Ground state of a quantum graph with one independent loop and seven Dirichlet ends

The wires are AB, AC, CD, DE, DG, EF, EH, GI, HK, IJ, IK, JL, JM, AO, CO, GO, HO, KO, MO, MO of length 1. On each, the Hamiltonian is −d²/dx². At an end marked O, ψ = 0. At the vertices A to M, ψ is continuous and its outgoing slopes add up to zero. Bound the lowest level λ₁.

Bounds are rounded outwards (lower ones down, upper ones up), and the tabulated energies are rounded up. Gaps come from the printed bounds.

The total length is 20, and cutting AB, EF or JL would isolate a part from O, so rearrangement onto an interval with one free end gives λ₁ ≥ π²/1600 ≥ 0.00616.

The torsion function w solves −w″ = 1. Its vertex values, named after the vertices, obey Σ(own − neighbour's)/ℓ = Σℓ/2, summed over a vertex's wires, of lengths ℓ:

6A − 2B − 2C = 3
−2A + 2B = 1
−2A + 6C − 2D = 3
−2C + 6D − 2E − 2G = 3
−2D + 6E − 2F − 2H = 3
−2E + 2F = 1
−2D + 6G − 2I = 3
−2E + 6H − 2K = 3
−2G + 6I − 2J − 2K = 3
−2I + 6J − 2L − 2M = 3
−2H − 2I + 6K = 3
−2J + 2L = 1
−2J + 6M = 3

So (A, B, C, D, E, F, G, H, I, J, K, L, M) = (476, 582, 528, 790, 903, 1009, 621, 592, 755, 771, 555, 877, 363)/212.

wire | ℓ | w, with x from the first end | maximum | ∫w | ∫w²
AB | 1 | 119/53 + x − x²/2 | 2.745 at B | 2.578616 | 6.67
AC | 1 | 119/53 + 79x/106 − x²/2 | 2.523 at x = 79/106 | 2.451258 | 6.02
CD | 1 | 132/53 + 92x/53 − x²/2 | 3.726 at D | 3.191824 | 10.32
DE | 1 | 395/106 + 219x/212 − x²/2 | 4.259 at E | 4.076258 | 16.64
DG | 1 | 395/106 − 63x/212 − x²/2 | 3.726 at D | 3.411164 | 11.69
EF | 1 | 903/212 + x − x²/2 | 4.759 at F | 4.592767 | 21.12
EH | 1 | 903/212 − 205x/212 − x²/2 | 4.259 at E | 3.609277 | 13.21
GI | 1 | 621/212 + 60x/53 − x²/2 | 3.561 at I | 3.328616 | 11.11
HK | 1 | 148/53 + 69x/212 − x²/2 | 2.845 at x = 69/212 | 2.788522 | 7.78
IJ | 1 | 755/212 + 61x/106 − x²/2 | 3.727 at x = 61/106 | 3.682390 | 13.56
IK | 1 | 755/212 − 47x/106 − x²/2 | 3.561 at I | 3.172956 | 10.14
JL | 1 | 771/212 + x − x²/2 | 4.137 at L | 3.970126 | 15.78
JM | 1 | 771/212 − 151x/106 − x²/2 | 3.637 at J | 2.757862 | 7.92
AO | 1 | 119/53 − 185x/106 − x²/2 | 2.245 at A | 1.205975 | 1.88
CO | 1 | 132/53 − 211x/106 − x²/2 | 2.491 at C | 1.328616 | 2.28
GO | 1 | 621/212 − 515x/212 − x²/2 | 2.929 at G | 1.547956 | 3.11
HO | 1 | 148/53 − 243x/106 − x²/2 | 2.792 at H | 1.479560 | 2.84
KO | 1 | 555/212 − 449x/212 − x²/2 | 2.618 at K | 1.392296 | 2.51
MO | 1 | 363/212 − 257x/212 − x²/2 | 1.712 at M | 0.939465 | 1.13
MO | 1 | 363/212 − 257x/212 − x²/2 | 1.712 at M | 0.939465 | 1.13

For a positive function, the least value of −w″/w is a lower bound (Barta), so λ₁ ≥ 1/max w ≥ 0.2101. As a trial state, w gives λ₁ ≤ ∫w/∫w² ≈ 52.44/166.8, at most 0.3144.

Grounding one more vertex (ψ = 0 there) gives a lowest level of at most λ₂. The new torsion function peaks at 4.466 for A, 4.621 for B, 79/20 for C, 3.591 for D, 3.714 for E, 3.916 for F, 3.699 for G, 3.708 for H, 3.941 for I, 4.376 for J, 3.884 for K, 4.562 for L and 4.642 for M. With D grounded it has A = 3/2, B = 2, C = 1, E = 311/164, F = 393/164, G = 227/164, H = 147/82, I = 435/164, J = 507/164, K = 325/164, L = 589/164, M = 251/164 and peaks at L, so Barta gives λ₂ ≥ 0.278.

With more digits, the energy of w is 52.4450/166.837 ≈ 0.31435, and its variance is 20/166.837 − 0.31435² ≈ 0.02106. Temple's inequality needs λ₂ above that energy, so 0.278 is of no use with w. Each further step solves −v″ = w and replaces w by v. The table gives its energy and variance, and Temple's bound both with λ₂ ≥ 0.278 and with λ₂ ≥ 0.501, which an exact count of levels proves.

step | upper | variance | lower, with 0.278 | with 0.501 | smaller gap/upper | time so far
1 | 0.3144 | 0.02106 | no bound | 0.2015 | 36% | <1 ms
2 | 0.3056 | 0.00057 | no bound | 0.3026 | 0.98% | 3 ms
3 | 0.304583 | 8.6×10⁻⁵ | no bound | 0.30414 | 0.15% | 6 ms
4 | 0.304404 | 1.7×10⁻⁵ | no bound | 0.304317 | 0.029% | 10 ms